A few dressed operators in place of all of T1 and T2: 8 electrons in 8 orbitals of the molecule C=C=[SiH2] with its H4–C1–C2–Si dihedral at 0°

The molecule C₂H₄Si (SMILES C=C=[SiH2], with its heavy atoms numbered from the left), with its H4–C1–C2–Si dihedral at 0°. Bond lengths in Å: C1–C2 1.31; C2–Si 1.74; C1–H4 1.09. We keep 8 electrons in 8 localized RHF/6-31G* orbitals, and freeze the other 22. Filled in the mean field: 1 = σ(C1–C2), 2 = σ(C1–H4), 3 = π(C1–C2), 4 = π(C2–Si). Empty: 5 = π*(C2–Si), 6 = π*(C1–C2), 7 = σ*(C1–H4), 8 = σ*(C1–C2).

H = Σ h_pq E_pq + ½ Σ (pq|rs)(E_pq E_rs − δ_qr E_ps), where E_pq = a_p†a_q + b_p†b_q, and a and b annihilate up and down electrons. Our bounds are for this finite model, defined by these rounded integrals, with h_pq = h_qp, (pq|rs) = (qp|rs) = (rs|pq) and all others zero. Repulsion integrals under 15 were replaced by their mean field. All energies are in millihartree.
h11 = −4153, h22 = −3343, h33 = −3148, h44 = −2444, h55 = −2261, h66 = −2983, h77 = −2450, h88 = −2823, h12 = −132, h14 = −57, h17 = −51, h18 = −45, h24 = −150, h25 = 53, h27 = −397, h28 = −130, h36 = −48, h45 = −649, h47 = −51, h57 = 21, h58 = −42, h78 = −62
(11|11) = 767, (11|22) = 405, (11|33) = 518, (11|44) = 356, (11|55) = 376, (11|66) = 526, (11|77) = 416, (11|88) = 696, (22|22) = 692, (22|33) = 364, (22|44) = 220, (22|55) = 221, (22|66) = 403, (22|77) = 641, (22|88) = 430, (33|33) = 449, (33|44) = 316, (33|55) = 321, (33|66) = 466, (33|77) = 361, (33|88) = 503, (44|44) = 373, (44|55) = 369, (44|66) = 326, (44|77) = 220, (44|88) = 352, (55|55) = 388, (55|66) = 336, (55|77) = 221, (55|88) = 375, (66|66) = 511, (66|77) = 400, (66|88) = 538, (77|77) = 644, (77|88) = 439, (88|88) = 688
(13|13) = 69, (14|14) = 23, (15|15) = 26, (16|16) = 27, (17|17) = 18, (18|18) = 142, (23|23) = 16, (26|26) = 25, (27|27) = 156, (28|28) = 21, (36|36) = 135, (38|38) = 29, (45|45) = 112, (58|58) = 24, (67|67) = 19, (68|68) = 45, (78|78) = 23
(11|24) = 30, (11|27) = 102, (11|28) = 31, (11|45) = 149, (11|57) = −27, (22|12) = 22, (22|14) = 21, (22|17) = 26, (22|18) = 80, (22|25) = −53, (22|36) = 108, (22|45) = 55, (22|47) = 33, (22|57) = −15, (33|24) = 17, (33|27) = 72, (33|28) = 17, (33|45) = 103, (33|57) = −21, (44|18) = −58, (44|27) = 25, (44|28) = 17, (44|36) = −74, (44|45) = 57, (44|47) = −16, (55|18) = −69, (55|25) = 16, (55|27) = 29, (55|28) = 18, (55|36) = −77, (55|45) = 59, (55|47) = −15, (66|24) = 17, (66|27) = 89, (66|45) = 114, (66|57) = −26, (77|12) = 15, (77|14) = 17, (77|17) = 19, (77|18) = 86, (77|25) = −47, (77|36) = 104, (77|45) = 57, (77|47) = 35, (88|24) = 25, (88|27) = 110, (88|28) = 22, (88|45) = 145, (88|57) = −32
(13|26) = 18, (13|68) = 51, (14|15) = 23, (14|58) = −21, (15|48) = −16, (15|58) = −23, (16|38) = 27, (17|78) = 17, (18|25) = −18, (18|27) = 36, (18|36) = 105, (18|45) = −41, (23|26) = 20, (23|67) = 15, (25|36) = −20, (26|67) = 19, (27|36) = 36, (27|45) = 15, (27|57) = −19, (28|78) = 17, (36|45) = −35, (36|47) = 16, (48|58) = 16

Can we bound the energy E of the lowest singlet to within 3 with a few well-chosen sums of cubic operators? The variational 2-RDM (two-electron reduced density matrix) lower bound, or bootstrap, is a semidefinite program. Its unknowns are the one- and two-body moments (expectation values), and it minimizes ⟨H⟩ under conditions that the true state meets. The moments that it finds, the minimizer, need not be those of any state. They can be taken real, and averaged over spin rotations and the changes of orbitals' signs that leave H unchanged. We start with the sum rules ⟨N⟩ = 8, ⟨E_pq N⟩ = 8⟨E_pq⟩ and ⟨S²⟩ = 0, and with ⟨O†O⟩ ≥ 0 for every O that removes two electrons (the P condition), adds two (Q) or moves one (G). The three-index conditions T1 and T2 are large, so we impose them only on a few chosen operators, such as eigenvectors of their matrices at the current minimizer. Each can give a separate inequality, or a row of a small matrix, which covers their combinations too. At each step we try further conditions, shortlist them by their results, and from that list keep the cheapest that meets the target, or else the cheapest that gains at least nine tenths as much as the best.

For orbital 1, say, α1 = a1†a1, β1 = b1†b1, α1′ = 1 − α1, n1 = E11, m1 = 2 − n1, S1 is its spin, and z1 and d1 project on zero and double occupation. A configuration lists the number of electrons in each orbital. The upper bound comes from a truncated configuration-interaction (CI) trial state, here multireference CISD (up to two electrons moved from 22220000, 22202000 or 22020200), at −15491.43. Its main configurations, with their weights rounded down, are 22220000 90.2%, 22202000 4.6%, 22020200 2.4%, 20220020 0.65%, 12120101 0.62%, 02220002 0.20%. We build several such states with the help of full CI, which is affordable here, and pick one with a small error. Full CI also guides the search, by showing how much is left to gain. Numbers are computed in floating point unless they are called proved. Proved bounds are rounded outwards. Unproved energies and gains can be off by 1 in their last digit, as we round them so that they add up. Working uses the printed numbers, an expectation value given without working uses the unrounded moments, and a 0 may be a small number rounded.

Step 1. P, Q and G give −15503.65, which leaves a gap of 12.22. We show a few of the moments, rounded, in units of 10⁻⁴. We mostly pick ones that differ a lot from the trial state's, or that a test below depends on.
moment | meaning | trial state | minimizer
m1n8 | holes in σ(C1–C2) times electrons in σ*(C1–C2) | 179 | 280
m2m4 | holes in σ(C1–H4) times holes in π(C2–Si) | 24 | 312
m2n5 | holes in σ(C1–H4) times electrons in π*(C2–Si) | 37 | 311
m4n7 | holes in π(C2–Si) times electrons in σ*(C1–H4) | 49 | 330
n6n8 | electrons in π*(C1–C2) times electrons in σ*(C1–C2) | 76 | 174
E72² | a pair from σ(C1–H4) to σ*(C1–H4) | −1659 | −1858
E61E83 | electrons from σ(C1–C2) to π*(C1–C2) and from π(C1–C2) to σ*(C1–C2) | 42 | −180
Against the trial state, the minimizer changes the terms of H that move no electrons by +17.5. Among the others, it saves most on moving two electrons from σ(C1–C2) and π(C1–C2) to π*(C1–C2) and σ*(C1–C2) (−4.9), then a pair from σ(C1–H4) to σ*(C1–H4) (−3.1), then two electrons from π(C1–C2) and π(C2–Si) to π*(C1–C2) and σ*(C1–H4) (−3.1).
With K = n5 + n6 + n7 + n8 electrons excited, ⟨K(K − 1)⟩/⟨K⟩ would be 1 for double excitations alone. It is 1.11 in the trial state and 1.98 in the minimizer, whose excitations come in larger bunches.

Erdahl's T1 condition is ⟨O†O + OO†⟩ ≥ 0 for any sum O of products of three annihilators. The three-body terms cancel. T2 is like T1, but for products of a creator followed by two annihilators.
We count one eigenvector for each spin multiplet, and mark the quartets with a star. T1's lowest eigenvalues are −63, −61, −57, −56, −55, −49, −48, −47, −46, −45, −42, −42, −41*, −40. T2's lowest eigenvalues are −131, −129, −124, −120, −113, −111, −96, −92, −87, −85, −84, −81, −80, −79.

To find the numbered tests, we scan thousands of simple three-index inequalities at the minimizer, and pick a few that it breaks, favouring short ones with a large estimated gain.

(1) This tests the amplitude for moving a pair from π*(C1–C2) to σ*(C1–C2) with the T2 operators u = E61a8, v = E81a6 and w = E86a1, writing (u,v) for ⟨u†v + vu†⟩.
(u,u) = ⟨n8 + ½ m1n6 − ½ m1n8 − ½ n6n8 − 2 S1·S6⟩ = 179 + ½(172) − ½(280) − ½(174) − 2(37) = −36, which is already impossible
(v,v) = ⟨n6 − ½ m1n6 + ½ m1n8 − ½ n6n8 − 2 S1·S8⟩ = 756 − ½(172) + ½(280) − ½(174) − 2(−44) = 811
(w,w) = ⟨n6 − ½ m1n6 + ½ m1n8 − ½ n6n8 − 2 S6·S8⟩ = 756 − ½(172) + ½(280) − ½(174) − 2(−54) = 831
(u,v) = ⟨−½ E86²⟩ = −½(85) = −42.5
(u,w) = ⟨−½ E86²⟩ = −½(85) = −42.5
(v,w) = ⟨−½ n6 + ¼ m1n6 − ¼ m1n8 + ¼ n6n8 − S1·S6 + S1·S8 + S6·S8⟩ = −½(756) + ¼(172) − ¼(280) + ¼(174) − 37 + (−44) + (−54) = −496.5
For O = 6u + v + w, (O,O) = 36(−36) + 811 + 831 + 12(−42.5) + 12(−42.5) + 2(−496.5) = −1667, which is impossible. The trial state gives 648.

T2′ extends T2 by letting each of its two squares add its own single annihilators, on any of the same orbitals, to O. Three sets in braces give the orbitals for each of O's three factors. Eigenvectors halfway to the trial state are taken at the mean of its moments and the minimizer's. Hastings's perturbative operators are [T, a_p] for empty p and [T†, a_p] for filled p, where T = ½ Σ (pi|qj) E_pi E_qj/(ε_i + ε_j − ε_p − ε_q), over filled i, j and empty p, q, has the double excitations of first-order perturbation theory, and ε is the diagonal of the Fock matrix.
A condition's cost is its number of Lagrange multipliers: one for an equation or inequality, and r(r + 1)/2 for each spin block with r rows, which makes 6304 for P, Q and G. Its gain is the rise in the bound when we add it and solve again.
To search for good orbitals for a type of condition, we estimate the gains of many choices, solve with up to three of the most promising, and list the best. Other candidates may just take the orbitals of a numbered test. In all we solve with 13 conditions, and list 12.
condition | cost | gain
lowest T2 eigenvector | 1 | 0.62
(1) with any coefficients | 6 | 0.27
12 lowest T1 eigenvectors as separate inequalities | 12 | 1.09
12 lowest T2 eigenvectors as separate inequalities | 12 | 1.42
12 lowest T1 eigenvectors halfway to the trial state as one matrix | 67 | 2.83
12 lowest T1 eigenvectors as one matrix | 78 | 1.72
12 lowest T2 eigenvectors as one matrix | 78 | 1.60
12 lowest T2 eigenvectors halfway to the trial state as one matrix | 78 | 2.64
T1 on {2,7}{2,4,7}{2,5,7} | 115 | 0.75
24 lowest T1 eigenvectors as one matrix | 256 | 2.57
T2′ on the commutators [H, a_p] | 300 | 0.00
T2′ on the perturbative operators | 300 | 1.43
We keep the 12 lowest T1 eigenvectors halfway to the trial state as one matrix, and the gap falls to 9.39.

Step 2.
moment | meaning | trial state | minimizer
m1n8 | holes in σ(C1–C2) times electrons in σ*(C1–C2) | 179 | 266
m2n5 | holes in σ(C1–H4) times electrons in π*(C2–Si) | 37 | 310
m3n8 | holes in π(C1–C2) times electrons in σ*(C1–C2) | 83 | 168
n5n7 | electrons in π*(C2–Si) times electrons in σ*(C1–H4) | 32 | 286
E61E83 | electrons from σ(C1–C2) to π*(C1–C2) and from π(C1–C2) to σ*(C1–C2) | 42 | −122
⟨K(K − 1)⟩/⟨K⟩ is 1.90, against 1.11 in the trial state.

T1's lowest eigenvalues are −60, −51, −49, −47, −45, −42, −40, −39, −39, −37, −35, −34, −32, −32. T2's lowest eigenvalues are −114, −100, −99, −90, −90, −84, −78, −75, −74, −74, −70, −68, −66, −65. The lowest eigenvector of T2 begins 0.44 a5†a5b4 + 0.40 b5†b5b4 + 0.37 a4†b4a4 + 0.28 a4†b5a5 + 0.16 b2†b5b4. These terms carry 59% of its weight, and on their own give ⟨O†O + OO†⟩ = 940, so the small terms are what makes it negative.

(2) This tests the spins and occupations of σ(C1–C2), π(C1–C2) and σ*(C1–C2) with the T1 operators u = a1a3b8 and v = a1b3a8.
(u,u) = ⟨α1α3β8 + α1′α3′β8′⟩ = ⟨½ n8 + ¼ m1m3 − ¼ m1n8 − ¼ m3n8 + ⅓ S1·S3 − ⅓ S1·S8 − ⅓ S3·S8⟩ = ½(171) + ¼(151) − ¼(266) − ¼(168) + ⅓(−38) − ⅓(−43) − ⅓(34) ≈ 5.1
(v,v) = ⟨α1β3α8 + α1′β3′α8′⟩ = ⟨½ n8 + ¼ m1m3 − ¼ m1n8 − ¼ m3n8 − ⅓ S1·S3 + ⅓ S1·S8 − ⅓ S3·S8⟩ = ½(171) + ¼(151) − ¼(266) − ¼(168) − ⅓(−38) + ⅓(−43) − ⅓(34) = 1.75
(u,v) = ⟨−a3†b8†b3a8⟩ = ⟨⅔ S3·S8⟩ = ⅔(34) ≈ 22.7
For O = u − v, (O,O) = 5.1 + 1.75 − 2(22.7) ≈ −39, which is impossible. The trial state gives 12.7.

We solve with 11 conditions, and list 10.
condition | cost | gain
(2) with any coefficients | 3 | 0.06
12 lowest T1 eigenvectors as separate inequalities | 12 | 0.52
12 lowest T2 eigenvectors as separate inequalities | 12 | 0.61
12 lowest T1 eigenvectors halfway to the trial state as one matrix | 67 | 1.40
12 lowest T1 eigenvectors as one matrix | 78 | 0.67
12 lowest T2 eigenvectors as one matrix | 78 | 0.77
12 lowest T2 eigenvectors halfway to the trial state as one matrix | 78 | 1.44
12 lowest T1 eigenvectors in one matrix with those kept | 277 | 0.99
24 lowest T2 eigenvectors as one matrix | 277 | 1.19
T2 on {2,4,5,7}†{3,6}{3,7} | 484 | 0.25
We keep the 12 lowest T1 eigenvectors halfway to the trial state as one matrix, and the gap falls to 7.99.

Step 3.
moment | meaning | trial state | minimizer
m2m4 | holes in σ(C1–H4) times holes in π(C2–Si) | 24 | 304
m2n5 | holes in σ(C1–H4) times electrons in π*(C2–Si) | 37 | 352
m2n7 | holes in σ(C1–H4) times electrons in σ*(C1–H4) | 304 | 390
E72² | a pair from σ(C1–H4) to σ*(C1–H4) | −1659 | −1826
E81E63 | electrons from σ(C1–C2) to σ*(C1–C2) and from π(C1–C2) to π*(C1–C2) | −1417 | −1543
⟨K(K − 1)⟩/⟨K⟩ is 1.78, against 1.11 in the trial state.

T1's lowest eigenvalues are −59, −44, −41, −38, −38, −33, −32, −29, −28, −28, −27*, −25, −24, −24. T2's lowest eigenvalues are −118, −110, −95, −84, −79, −72, −69, −68, −64, −63, −61, −59, −59*, −55. The lowest eigenvector of T2 begins 0.39 a5†a5b4 + 0.38 b5†b5b4 + 0.33 a4†b4a4 + 0.25 a4†b5a5 − 0.22 a5†b5a5. These terms carry 52% of its weight, and on their own give ⟨O†O + OO†⟩ = 776.

(3) This tests a diagonal element of T1 on σ(C1–H4), π*(C2–Si) and σ*(C1–H4), with u = a2a5a7.
(u,u) = ⟨α2α5α7 + α2′α5′α7′⟩ = ⟨½ m2 − ¼ m2n5 − ¼ m2n7 + ¼ n5n7 + ⅓ S2·S5 + ⅓ S2·S7 + ⅓ S5·S7⟩ = ½(229) − ¼(352) − ¼(390) + ¼(295) + ⅓(−29) + ⅓(−14) + ⅓(0) ≈ −11.6, which is impossible. The trial state gives 2.5. Mixing in 11.6/14.1 ≈ 82% of the trial state would repair it, so alone it can close at most that much of the gap.

We solve with 11 conditions, and list 10.
condition | cost | gain
(3) alone | 1 | 0.03
12 lowest T1 eigenvectors as separate inequalities | 12 | 0.23
12 lowest T2 eigenvectors as separate inequalities | 12 | 0.20
12 lowest T1 eigenvectors as one matrix | 67 | 0.47
12 lowest T2 eigenvectors as one matrix | 78 | 0.31
12 lowest T2 eigenvectors halfway to the trial state as one matrix | 78 | 1.05
24 lowest T1 eigenvectors as one matrix | 220 | 0.88
24 lowest T2 eigenvectors as one matrix | 256 | 0.68
T1 on {8}{1,2,4,5}{1,2,4,5,7,8} | 461 | 0.27
12 lowest T1 eigenvectors in one matrix with those kept | 567 | 1.17
We keep the 12 lowest T1 eigenvectors in one matrix with those kept, and the gap falls to 6.82.

Step 4.
moment | meaning | trial state | minimizer
z1 | σ(C1–C2) empty | 26 | 44
m2m4 | holes in σ(C1–H4) times holes in π(C2–Si) | 24 | 193
m2n5 | holes in σ(C1–H4) times electrons in π*(C2–Si) | 37 | 217
E72² | a pair from σ(C1–H4) to σ*(C1–H4) | −1659 | −1825
E41E85 | electrons from σ(C1–C2) to π(C2–Si) and from π*(C2–Si) to σ*(C1–C2) | 211 | 323
Against the trial state, the minimizer changes the terms of H that move no electrons by +11.5. Among the others, it saves most on moving a pair from σ(C1–H4) to σ*(C1–H4) (−2.6), then two electrons from σ(C1–C2) and π(C1–C2) to π*(C1–C2) and σ*(C1–C2) (−2.6), then a pair from σ(C1–C2) to σ*(C1–C2) (−1.5).
⟨K(K − 1)⟩/⟨K⟩ is 1.49, against 1.11 in the trial state.

T1's lowest eigenvalues are −25, −22, −22, −20, −19, −17, −15, −14, −14, −14*, −14*, −14, −12, −12. T2's lowest eigenvalues are −53, −51, −40, −40, −39, −38, −36, −35, −35, −34, −33, −32, −31, −31. The lowest eigenvector of T2 begins 0.40 a4†b4a4 + 0.38 a5†a5b4 + 0.36 b5†b5b4 + 0.26 a4†b5a5 − 0.17 b5†b7b4. These terms carry 53% of its weight, and on their own give ⟨O†O + OO†⟩ = 1174.

(4) This tests the amplitude for moving two electrons from σ(C1–C2) and π*(C1–C2) to π(C1–C2) and σ*(C1–C2) with the T2 operators u = b1†a1a8, v = b3†a1a6 and w = b4†a1a5.
(u,u) = ⟨α1β1′α8 + α1′β1α8′⟩ = ⟨½ m1 − z1 + ⅔ S1·S8⟩ = 13
(v,v) = ⟨α1β3′α6 + α1′β3α6′⟩ = ⟨½ m1 − ¼ m1m3 − ¼ m1n6 + ¼ m3n6 + ⅓ S1·S3 + ⅓ S1·S6 + ⅓ S3·S6⟩ = 306
(w,w) = ⟨α1β4′α5 + α1′β4α5′⟩ = ⟨½ m1 − ¼ m1m4 − ¼ m1n5 + ¼ m4n5 + ⅓ S1·S4 + ⅓ S1·S5 + ⅓ S4·S5⟩ = 541
(u,v) = ⟨−a8†b3†b1a6⟩ = ⟨−⅓ E31E86 − ⅙ E81E36⟩ = 59
(u,w) = ⟨−a8†b4†b1a5⟩ = ⟨−⅓ E41E85 − ⅙ E81E45⟩ = −74
(v,w) = ⟨−a6†b4†b3a5⟩ = ⟨−⅓ E43E65 − ⅙ E63E45⟩ = −21
For O = 16u − 3v + 2w, (O,O) = 256(13) + 9(306) + 4(541) − 96(59) + 64(−74) − 12(−21) = −1902, which is impossible. The trial state gives 1803.

We solve with 11 conditions, and list 10.
condition | cost | gain
lowest T2 eigenvector | 1 | 0.20
(4) with any coefficients | 6 | 0.06
12 lowest T1 eigenvectors as separate inequalities | 12 | 0.36
12 lowest T2 eigenvectors as separate inequalities | 12 | 0.58
24 lowest T2 eigenvectors as separate inequalities | 24 | 0.60
12 lowest T1 eigenvectors halfway to the trial state as one matrix | 51 | 0.68
12 lowest T1 eigenvectors as one matrix | 58 | 0.45
12 lowest T2 eigenvectors as one matrix | 78 | 0.67
T1 on {1,8}{1,5,8}{4,5,7} | 281 | 0.08
12 lowest T1 eigenvectors in one matrix with those kept | 961 | 0.76
We keep the 12 lowest T1 eigenvectors in one matrix with those kept, and the gap falls to 6.06.

Step 5. The unit is now 10⁻⁵.
moment | meaning | trial state | minimizer
m1n8 | holes in σ(C1–C2) times electrons in σ*(C1–C2) | 1791 | 2230
m2m4 | holes in σ(C1–H4) times holes in π(C2–Si) | 235 | 1895
m2n5 | holes in σ(C1–H4) times electrons in π*(C2–Si) | 373 | 2074
E72² | a pair from σ(C1–H4) to σ*(C1–H4) | −16588 | −18119
E86² | a pair from π*(C1–C2) to σ*(C1–C2) | 560 | 783
⟨K(K − 1)⟩/⟨K⟩ is 1.48, against 1.11 in the trial state.

T1's lowest eigenvalues are −123, −116, −104*, −100, −97, −87, −84, −80, −77*, −66, −63, −59, −55, −54*. T2's lowest eigenvalues are −466, −443, −385, −327, −274, −271, −259, −234, −212, −205, −204, −189, −188, −176. The lowest eigenvector of T2 begins 0.40 b5†b5b4 + 0.39 a5†a5b4 + 0.37 a4†b4a4 + 0.26 a4†b5a5 − 0.18 a5†b5a5. These terms carry 55% of its weight, and on their own give ⟨O†O + OO†⟩ = 9855.

(5) This tests the amplitude for moving a pair from π*(C1–C2) to σ*(C1–C2) with the T1 operators u = a1a8b8, v = a1a6b6 and w = a1a7b7.
(u,u) = ⟨α1α8β8 + α1′α8′β8′⟩ = ⟨½ m1 + d8 − ½ m1n8⟩ = ½(1642) + 323 − ½(2230) = 29
(v,v) = ⟨α1α6β6 + α1′α6′β6′⟩ = ⟨½ m1 + d6 − ½ m1n6⟩ = ½(1642) + 2837 − ½(1182) = 3067
(w,w) = ⟨α1α7β7 + α1′α7′β7′⟩ = ⟨½ m1 + d7 − ½ m1n7⟩ = ½(1642) + 864 − ½(438) = 1466
(u,v) = ⟨a8†b8†b6a6⟩ = ⟨½ E86²⟩ = ½(783) = 391.5
(u,w) = ⟨a8†b8†b7a7⟩ = ⟨½ E87²⟩ = ½(247) = 123.5
(v,w) = ⟨a7†b7†b6a6⟩ = ⟨½ E76²⟩ = ½(171) = 85.5
For O = 16u − 2v − w, (O,O) = 256(29) + 4(3067) + 1466 − 64(391.5) − 32(123.5) + 4(85.5) = −7508, which is impossible. The trial state gives 7763. So alone it can close at most 7508/15271 ≈ 49% of the gap.

We solve with 11 conditions, and list 10.
condition | cost | gain
lowest T2 eigenvector | 1 | 0.11
(5) alone | 1 | 0.01
12 lowest T1 eigenvectors as separate inequalities | 12 | 0.24
12 lowest T2 eigenvectors as separate inequalities | 12 | 0.41
12 lowest T1 eigenvectors halfway to the trial state as one matrix | 46 | 0.45
12 lowest T1 eigenvectors as one matrix | 58 | 0.34
12 lowest T2 eigenvectors as one matrix | 78 | 0.51
24 lowest T2 eigenvectors as one matrix | 300 | 0.74
T2 on {1,8}†{2,5,7}{4,5,7} | 484 | 0.05
12 lowest T1 eigenvectors in one matrix with those kept | 1459 | 0.69
We keep the 24 lowest T2 eigenvectors as one matrix, and the gap falls to 5.32.

Step 6. The unit is now 10⁻⁴.
moment | meaning | trial state | minimizer
m1n8 | holes in σ(C1–C2) times electrons in σ*(C1–C2) | 179 | 212
m2m4 | holes in σ(C1–H4) times holes in π(C2–Si) | 24 | 83
m3n6 | holes in π(C1–C2) times electrons in π*(C1–C2) | 1170 | 1258
n5n7 | electrons in π*(C2–Si) times electrons in σ*(C1–H4) | 32 | 92
E72² | a pair from σ(C1–H4) to σ*(C1–H4) | −1659 | −1795

T1's lowest eigenvalues are −10, −9.0, −7.8, −7.4, −7.4, −6.6*, −6.5, −6.3, −6.1*, −5.9*, −5.8, −5.3, −5.2, −5.0*. T2's lowest eigenvalues are −20, −19, −17, −17, −16, −15, −14, −14, −14, −13, −12*, −12, −12, −12. The lowest eigenvector of T2 begins 0.57 b6†b6b3 + 0.31 a6†b6a3 + 0.26 a6†a6b3 + 0.18 a3†a6b3 + 0.17 a3†b6a6. These terms carry 55% of its weight, and on their own give ⟨O†O + OO†⟩ = 67.

(6) This tests the amplitude for moving two electrons from π(C1–C2) and π*(C1–C2) to σ(C1–C2) and σ*(C1–C2) with the T1 operators u = a1b1a8, v = b1a3a6 and w = a2b2a8.
(u,u) = ⟨α1β1α8 + α1′β1′α8′⟩ = ⟨½ n8 + z1 − ½ m1n8⟩ = 2
(v,v) = ⟨β1α3α6 + β1′α3′α6′⟩ = ⟨½ n6 + ¼ m1m3 − ¼ m1n6 − ¼ m3n6 − ⅓ S1·S3 − ⅓ S1·S6 + ⅓ S3·S6⟩ = 19
(w,w) = ⟨α2β2α8 + α2′β2′α8′⟩ = ⟨½ n8 + z2 − ½ m2n8⟩ = 147
(u,v) = ⟨−a1†a8†a6a3⟩ = ⟨−⅙ E13E86 + ⅙ E83E16⟩ = 8
(u,w) = ⟨a2†b2†b1a1⟩ = ⟨½ E21²⟩ = 17
(v,w) = 0
For O = 8u − 3v − w, (O,O) = 64(2) + 9(19) + 147 − 48(8) − 16(17) + 6(0) = −210, which is impossible. The trial state gives 216.

We solve with 11 conditions, and list 10.
condition | cost | gain
lowest T1 eigenvector | 1 | 0.08
(6) with any coefficients | 6 | 0.02
12 lowest T1 eigenvectors as separate inequalities | 12 | 0.24
12 lowest T2 eigenvectors as separate inequalities | 12 | 0.26
24 lowest T2 eigenvectors as separate inequalities | 24 | 0.29
12 lowest T1 eigenvectors as one matrix | 51 | 0.38
12 lowest T2 eigenvectors as one matrix | 67 | 0.31
T1 on {6,8}{1,2,8}{1,2,3,8} | 396 | 0.07
12 lowest T2 eigenvectors in one matrix with those kept | 631 | 0.44
12 lowest T1 eigenvectors in one matrix with those kept | 1414 | 0.62
We keep the 12 lowest T1 eigenvectors in one matrix with those kept, and the gap falls to 4.70.

We stop here, at our limit of six steps.

These six additions cost 3376, and fall short of the target. Leaving out each addition in turn would lose 0.00, 0.00, 0.00, 0.00, 0.93 and 0.62. For comparison, P, Q and G would leave 4.44 with all of T1 at a cost of 15792, or 1.11 with all of T2′ at a cost of 164856.

For the conditions that we kept, the Lagrange multipliers write H as a constant plus terms with nonnegative expectation values (a sum-of-squares certificate, too long to print). Rounding them and the trial state, checking in exact arithmetic and rounding the result outwards proves −15496.13 ≤ E ≤ −15491.43.
Evaluating the certificate in the trial state shows where the remaining gap is, rounded so as to add up: 0.23 in P, 0.13 in Q, 1.96 in G, 0.22 in step 4's addition, 1.06 in step 5's addition and 1.10 in step 6's addition. The other conditions have under 0.01 each. Full CI gives −15492.19, so 0.76 of the gap is the trial state's own error.